How densely can bosons fill a Landau level with some angular momenta forbidden?

Bosons with two flavours occupy one Landau level of the infinite plane, with magnetic length 1, and m is a pair's relative angular momentum. We bound the greatest filling ν, in particles per flux quantum, at which (a) no pair has m = 0, 1 or 2; (b) no pair has m = 0, 1, 2 or 4; (c) no pair has m = 0, 1, 2, 4 or 5.

Ceilings on ν are rounded up, and ratios come from the printed numbers.

The guiding centres Rⱼ have a structure factor s = ⟨|Σⱼ exp(ik·Rⱼ)|²⟩/N ≥ 0, averaged over angles and without the mean density's peak. Write x = k² and [f] = ∫s f exp(−x/2) dx. A particle has on average aₘ = 2ν − 2(−1)ᵐ + [Lₘ] ≥ 0 partners of relative angular momentum m, with Laguerre's Lₘ(x). Swapping a pair's flavours gives (−1)ᵐ, so the SU(2) generators' structure factor, also nonnegative, has moments [Lₘ]′ = 3 + (1/2)aₘ for even m and −3 − (3/2)aₘ for odd m. A nonnegative function has a nonnegative moment, and adding amplitudes until only ν is left caps ν. Interval arithmetic proves each inequality for all x ≥ 0.

(a) a₀ = a₁ = a₂ = 0. Halperin's state, with powers 4 (like) and 3 (unlike), reaches ν = 2/7.
W = 0.63L₀ + 0.25L₁ + 0.13L₂ = 1.01 − 0.51x + 0.13x²/2 ≥ 0

x | 0.5 | 1 | 2 | 4 | 7 | 10 | 15
W | 0.771 | 0.565 | 0.250 | 0.010 | 0.625 | 2.410 | 7.985

So 0 ≤ [W] = 1.02 − 2.02ν, and ν ≤ 0.5050.

(b) a₀ = a₁ = a₂ = a₄ = 0. Halperin's state, with powers 6 (like) and 5 (unlike), reaches ν = 2/11.
W = 0.4616L₀ + 0.26105L₁ + 0.16065L₂ + 0.05475L₃ + 0.04985L₄ + 0.0177L₅ − 0.0022L₆ − 0.0035L₇ = 0.9999 − 0.9968x + 0.6945x²/2 − 0.26465x³/6 − 0.01715x⁴/24 + 0.069x⁵/120 − 0.0267x⁶/720 + 0.0035x⁷/5040 ≥ 0
Y = 0.0808L₀ + 0.0315L₁ + 0.0405L₂ + 0.0365L₃ + 0.0249L₄ + 0.0118L₅ + 0.0044L₆ = 0.2304 − 0.407x + 0.4834x²/2 − 0.3421x³/6 + 0.1499x⁴/24 − 0.0382x⁵/120 + 0.0044x⁶/720 ≥ 0

x | 0.5 | 1 | 1.4 | 2 | 3 | 4 | 5.8 | 8.4
W | 0.583 | 0.306 | 0.164 | 0.047 | 0.0002 | 0.011 | 0.001 | 0.497
Y | 0.081 | 0.014 | 0.0002 | 0.017 | 0.078 | 0.119 | 0.087 | 0.002

So 0 ≤ [W] + [Y]′ + 0.0035a₇ = 0.8922 − 1.9998ν, and ν ≤ 0.4462.

(c) a₀ = a₁ = a₂ = a₄ = a₅ = 0. Laughlin's Π(zᵢ − zⱼ)⁶, in one flavour, reaches ν = 1/6.
W = 0.4495L₀ + 0.2572L₁ + 0.1703L₂ + 0.0492L₃ + 0.0573L₄ + 0.02285L₅ − 0.0019L₆ − 0.00435L₇ = 1.0001 − 1.047x + 0.77035x²/2 − 0.31665x³/6 − 0.0092x⁴/24 + 0.0799x⁵/120 − 0.03235x⁶/720 + 0.00435x⁷/5040 ≥ 0
Y = 0.0728L₀ + 0.028L₁ + 0.0366L₂ + 0.0328L₃ + 0.0222L₄ + 0.0103L₅ + 0.0038L₆ − 0.0001L₇ = 0.2064 − 0.362x + 0.4261x²/2 − 0.2971x³/6 + 0.1272x⁴/24 − 0.031x⁵/120 + 0.0031x⁶/720 + 0.0001x⁷/5040 ≥ 0

x | 0.5 | 1 | 1.4 | 2 | 2.9 | 4 | 5.5 | 8.5
W | 0.566 | 0.286 | 0.146 | 0.037 | 0.0002 | 0.011 | 0.001 | 0.883
Y | 0.073 | 0.013 | 0.0003 | 0.015 | 0.065 | 0.108 | 0.094 | 0.004

So 0 ≤ [W] + [Y]′ + 0.0042a₇ = 0.8938 − 2.0002ν, and ν ≤ 0.4469.

Optimized ceilings on ν follow, first from the pair constraints up to a given m, and last with one group of them left out.

Constraints | (a) | (b) | (c) | Time
m ≤ 2 | 0.5001 | – | – | 0.04 s
m ≤ 3 | 0.5001 | – | – | 0.04 s
m ≤ 4 | – | 0.5001 | – | 0.03 s
m ≤ 5 | 0.5001 | 0.5001 | 0.5001 | 0.05 s
m ≤ 7 | 0.4856 | 0.4451 | 0.4446 | 0.06 s
m ≤ 11 | 0.4708 | 0.4268 | 0.4268 | 0.1 s
m ≤ 15 | 0.4652 | 0.4084 | 0.4084 | 0.1 s
m ≤ 19 | 0.4640 | 0.4027 | 0.4027 | 0.1 s
m ≤ 19 without aₘ ≥ 0 | 0.4951 | 0.4476 | 0.4477 | –
m ≤ 19 without the flavour channel | 0.4875 | 0.4771 | 0.4523 | –

So the greatest filling lies (a) between 2/7 and 0.4640, a ratio of 1.62; (b) between 2/11 and 0.4027, a ratio of 2.21; (c) between 1/6 and 0.4027, a ratio of 2.42. With pair constraints alone, the relaxations' optima begin with these uncertified amplitudes, where 0 means under 0.0005:

m | 0 | 1 | 2 | 3 | 4 | 5 | 6 | 7 | 8 | 9
(a) aₘ | 0 | 0 | 0 | 3.18 | 2.89 | 0 | 0 | 0 | 0 | 0
(b) aₘ | 0 | 0 | 0 | 2.86 | 0 | 0 | 3.68 | 0 | 1.17 | 0
(c) aₘ | 0 | 0 | 0 | 2.86 | 0 | 0 | 3.68 | 0 | 1.17 | 0